Temple and Schur bounds for Fe₄ as a sulfide-bridged cubane

Sites 1, 3, 4 are Fe³⁺ (s = 5/2); site 2 is Fe²⁺ (s = 2). H = Σ J Sᵢ·Sⱼ over 6 bonds (model values, cm⁻¹):
J = 350 on 1–4
J = 300 on 1–3, 3–4
J = 200 on 2–3, 2–4
J = 180 on 1–2
Bound E(S), the lowest energy of total spin S, and find the ground state's spin.

Bounds are rounded outwards (lower ones down, upper ones up), and the squared elements w and the terms of Schur's sum are rounded up. Errors and differences come from the printed numbers.

With S(…) summing spins, H is H₀ = 350 S₁·S₄ + 300 S(1,4)·S₃ + 200 S(1,3,4)·S₂ plus V = −20 S₁·S₂. If S(1,4) and S(1,3,4) have spins a and b, H₀ has Kambe's levels ε = 25 a(a+1) + 50 b(b+1) + 100 S(S+1) − 4975. Also −20 S₁·S₂ ≥ −20×(5/2)×2 = −100.

By Weyl, a sector's nth level is at least its nth ε − 100; ρ is this bound for n = 2. Its first Kambe state has ⟨H⟩ = η ≥ E, where each bond of V adds J × projection factors × the dot product of the groups it joins. V's squared elements w to other states follow from 6j symbols, and only nonzero ones are listed. Temple gives E ≥ η − Σw/(ρ − η) if η < ρ. The Schur complement gives E ≥ L if L < ρ and Σ w/(ε − 100 − L) ≤ η − L.

S = 1/2, 10 multiplets: (a, b) = (1, 3/2) at ε = −4662.5, (2, 3/2) at −4562.5, (0, 5/2) at −4462.5, (3, 3/2) at −4412.5, …
  η = −4662.5 − 20×(−1/5)×(−9/2) = −4680.5, and ρ = −4662.5.
  To (2, 3/2) at −4562.5: w = 20²×1512/125 = 4838.4
  To (0, 5/2) at −4462.5: w = 20²×7/6 < 466.7
  To (1, 5/2) at −4412.5: w = 20²×7/50 = 56
  To (2, 5/2) at −4312.5: w = 20²×224/375 < 239
  Temple: E ≥ −4680.5 − 5600.1/18 ≥ −4991.7, worse than Weyl's −4762.5.
  Schur: L = −4743.7 works, as 4838.4/81.2 + 466.7/181.2 + 56/231.2 + 239/331.2 ≤ 59.59 + 2.58 + 0.25 + 0.73 = 63.15 ≤ 63.2.

S = 3/2, 17 multiplets: (a, b) = (2, 1/2) at ε = −4412.5, (1, 3/2) at −4362.5, (3, 1/2) at −4262.5, (2, 3/2) at −4262.5, …
  η = −4412.5 − 20×(−2/3)×(−3/2) = −4432.5, and ρ = −4462.5.
  To (1, 3/2) at −4362.5: w = 20²×24/5 = 1920
  To (3, 1/2) at −4262.5: w = 20²×27/4 = 2700
  To (2, 3/2) at −4262.5: w = 20²×7/4 = 700
  To (3, 3/2) at −4112.5: w = 20²×27/10 = 1080
  Temple fails, as η ≥ ρ.
  Schur: L = −4505.2 works, as 1920/42.7 + 2700/142.7 + 700/142.7 + 1080/292.7 ≤ 44.97 + 18.93 + 4.91 + 3.69 = 72.5 ≤ 72.7.

Diagonalization certifies −4716.036 ≤ E(1/2) ≤ −4716.035. Errors from that upper end, relative to η − E ≈ −4680.5 + 4716.035 = 35.535, with Schur and Ritz keeping the lowest Kambe states exactly:
  Weyl: ≥ −4762.5 (131%)
  Temple: ≥ −4991.7 (776%)
  1 state: ≥ −4743.7 (78%), ≤ −4680.5 (100%)
  2 states: ≥ −4718.6 (7.2%), ≤ −4711.6 (12%)
  3 states: ≥ −4717.8 (5.0%), ≤ −4713.2 (8.0%)
  5 states: ≥ −4716.32 (0.80%), ≤ −4715.07 (2.7%)
  9 states: ≥ −4716.036 (<0.01%), ≤ −4716.035 (<0.01%)
Second-order perturbation theory, −4680.5 − 4838.4/100 − 466.7/200 − 56/250 − 239/350 ≈ −4732.1, is too low by 45% of η − E.

For other spins Weyl gives E(5/2) ≥ −4012.5 from (2, 1/2), E(7/2) ≥ −3262.5 from (1, 3/2), E(9/2) ≥ −2162.5 from (0, 5/2), and no less for the rest. So S = 1/2 is lowest, by between −4505.2 + 4716.035 = 210.835 and −4432.5 + 4716.036 = 283.536 cm⁻¹.